Ground-state bootstrap of a triangle of double wells

On the whole of ℝ³, with ħ = 1, H = 0.5p_x² + 0.5p_y² + 0.125p_z² + V and
  V = −0.5(x² + y² + z²) + 0.5(x⁴ + y⁴ + z⁴) + 0.25(x²y² + x²z² + y²z²).
Bound the ground energy E₀ on both sides.

Bounds, including derived ones, are rounded outwards (lower ones down, upper ones up). Widths, growth factors and percentages come from the printed numbers, and keep two significant digits.

Expanded, V = 0.5x⁴ + 0.25x²y² + 0.25x²z² + 0.5y⁴ + 0.25y²z² + 0.5z⁴ − 0.5x² − 0.5y² − 0.5z². The ground state is invariant under z → −z, y → −y, x → −x and (x, y) → (y, x). The partial derivatives of V are
  V_x = 2x³ + 0.5xy² + 0.5xz² − x
  V_y = 0.5x²y + 2y³ + 0.5yz² − y
  V_z = 0.5x²z + 0.5y²z + 2z³ − z
Stationarity, ⟨[H, O]⟩ = 0, gives
  O = xp_x: ⟨p_x²⟩ = 2⟨x⁴⟩ + 0.5⟨x²y²⟩ + 0.5⟨x²z²⟩ − ⟨x²⟩
  O = zp_z: ⟨p_z²⟩ = 2⟨x²z²⟩ + 2⟨y²z²⟩ + 8⟨z⁴⟩ − 4⟨z²⟩
So E₀ = ⟨ε⟩, with ε = 1.5x⁴ + 0.75x²y² + 0.75x²z² + 1.5y⁴ + 0.75y²z² + 1.5z⁴ − x² − y² − z².

Every state has ⟨O†O⟩ ≥ 0, and the ground state also has ⟨O†[H, O]⟩ ≥ 0, as O cannot lower its energy. For O = ∂_x + W, with a polynomial W, these are ⟨P⟩ ≥ 0 and ⟨N⟩ ≥ 0, where
  P = xV_x + W² − W_x, N = ½V_xx − 2WV_x + 0.5W_x² + 0.5W_y² + 0.125W_z², and likewise in the other variables, with their own ⟨p²⟩ from above as the first term of P.

From below:
  O = ∂_x + 0.8x: P₁ = 2x⁴ + 0.5x²y² + 0.5x²z² − 0.36x² − 0.8
  O = ∂_y + 0.8y: P₂ = 0.5x²y² + 2y⁴ + 0.5y²z² − 0.36y² − 0.8
  O = ∂_z + 1.3z: P₃ = 2x²z² + 2y²z² + 8z⁴ − 2.31z² − 1.3
  ε − 0.5P₁ − 0.5P₂ − 0.125P₃ = 0.5x⁴ + 0.25x²y² + 0.25x²z² + 0.5y⁴ + 0.25y²z² + 0.5z⁴ − 0.82x² − 0.82y² − 0.71125z² + 0.9625
This equals 0.32 + vᵀGv, where the positive pivots of G's Gaussian elimination show that it is a sum of squares:
  v = (z², y², x², 1), G = [0.5, 0.125, 0.125, −0.355625; 0.125, 0.5, 0.125, −0.41; 0.125, 0.125, 0.5, −0.41; −0.355625, −0.41, −0.41, 0.6425], pivots ≈ 0.50, 0.47, 0.45, 0.023
Hence E₀ ≥ 0.32.

From above:
  O = ∂_x + 2.1x: N₄ = −8.4x⁴ − 2.1x²y² − 2.1x²z² + 7.2x² + 0.25y² + 0.25z² + 1.705
  O = ∂_y + 2.1y: N₅ = −2.1x²y² − 8.4y⁴ − 2.1y²z² + 0.25x² + 7.2y² + 0.25z² + 1.705
  O = ∂_z + 3.4z: N₆ = −3.4x²z² − 3.4y²z² − 13.6z⁴ + 0.25x² + 0.25y² + 9.8z² + 0.945
  −ε − 0.21N₄ − 0.21N₅ − 0.12N₆ = 0.264x⁴ + 0.132x²y² + 0.099x²z² + 0.264y⁴ + 0.099y²z² + 0.132z⁴ − 0.5945x² − 0.5945y² − 0.281z² − 0.8295
This equals −1.4 + vᵀGv:
  v = (z², y², x², 1), G = [0.132, 0.0495, 0.0495, −0.1405; 0.0495, 0.264, 0.066, −0.29725; 0.0495, 0.066, 0.264, −0.29725; −0.1405, −0.29725, −0.29725, 0.5705], pivots ≈ 0.13, 0.25, 0.24, 0.013
Hence E₀ ≤ 1.4.

Give weight 1 to x, y and z and weight 2 to each momentum. Both conditions, for all O up to a total weight, and stationarity, for products of two such O, form a semidefinite program in the moments. Its least and greatest ⟨H⟩ bound E₀, and its duals are checked exactly. The width between the bounds is relative to the zero-point energy, E₀ − min V ≈ 1.09.

constraints | free moments | lower | upper | width | seconds
⟨V⟩ with position moments only | 6 | −0.2501 | none | — | 0.03
weight 2, without ⟨O†[H, O]⟩ ≥ 0 | 6 | 0.344 | none | — | 0.03
weight 2 (13 operators) | 6 | 0.344 | 1.387 | 0.96 | 0.05
weight 3 (32 operators) | 14 | 0.8334 | 0.935 | 0.093 | 0.1
weight 4 (71 operators) | 27 | 0.841685 | 0.8443 | 0.0024 | 0.3
weight 5 (140 operators) | 49 | 0.84174627 | 0.8417535 | 6.6×10⁻⁶ | 1
weight 6 (259 operators) | 81 | 0.84174663 | 0.84174670 | 6.4×10⁻⁸ | 5

Trial states give E₀ ≤ 0.8436 (Hartree product) and E₀ ≤ 0.84174664 (24 oscillator states a variable). The bootstrap's upper bound passes the first at weight 5.

With constraints left out at weight 4, each bound's distance from the opposite end of the best interval, [0.84174663, 0.84174664], grows by the factor in brackets:

restriction | lower | upper
no product of two momenta | 0.84125 (×8.1) | 0.8445 (×1.1)
no O above weight 2 mixes three variables | 0.841682 (×1.0) | 0.8443 (×1.0)
⟨O†O⟩ only without momenta | 0.461 (×6200) | 1.020 (×70)
⟨O†[H, O]⟩ ≥ 0 only to weight 3, stationarity kept | 0.8334 (×140) | 0.935 (×37)
no O of weight 4 acts on z | 0.8397 (×33) | 0.876 (×13)

The same constraints bound other means. The further columns are uncertified.

mean of | certified at weight 4 | a loose optimum at weight 2, without ⟨O†[H, O]⟩ ≥ 0 | Hartree product state
x² | [0.4132, 0.4162] | 0.60 | 0.41
z² | [0.2775, 0.2808] | 0.40 | 0.28
x²y² | [0.1645, 0.1684] | 0.36 | 0.17
y²z² | [0.1109, 0.1133] | 0.24 | 0.12
x⁴ | [0.4513, 0.4528] | 0.36 | 0.45
p_x² | [0.6281, 0.6294] | 0.42 | 0.63

The covariance of x² and y² is in [−0.0088, −0.0023], so they are anticorrelated. A Gaussian with variances 0.39, 0.39 and 0.26 gives E₀ ≤ 0.8877, above the best upper bound by 4.2% of the zero-point energy. The harmonic approximation min V + ½Σω, with min V ≈ −0.25 and ω ≈ 0.54, 1.00, 1.31, gives 1.175, which is provably too high.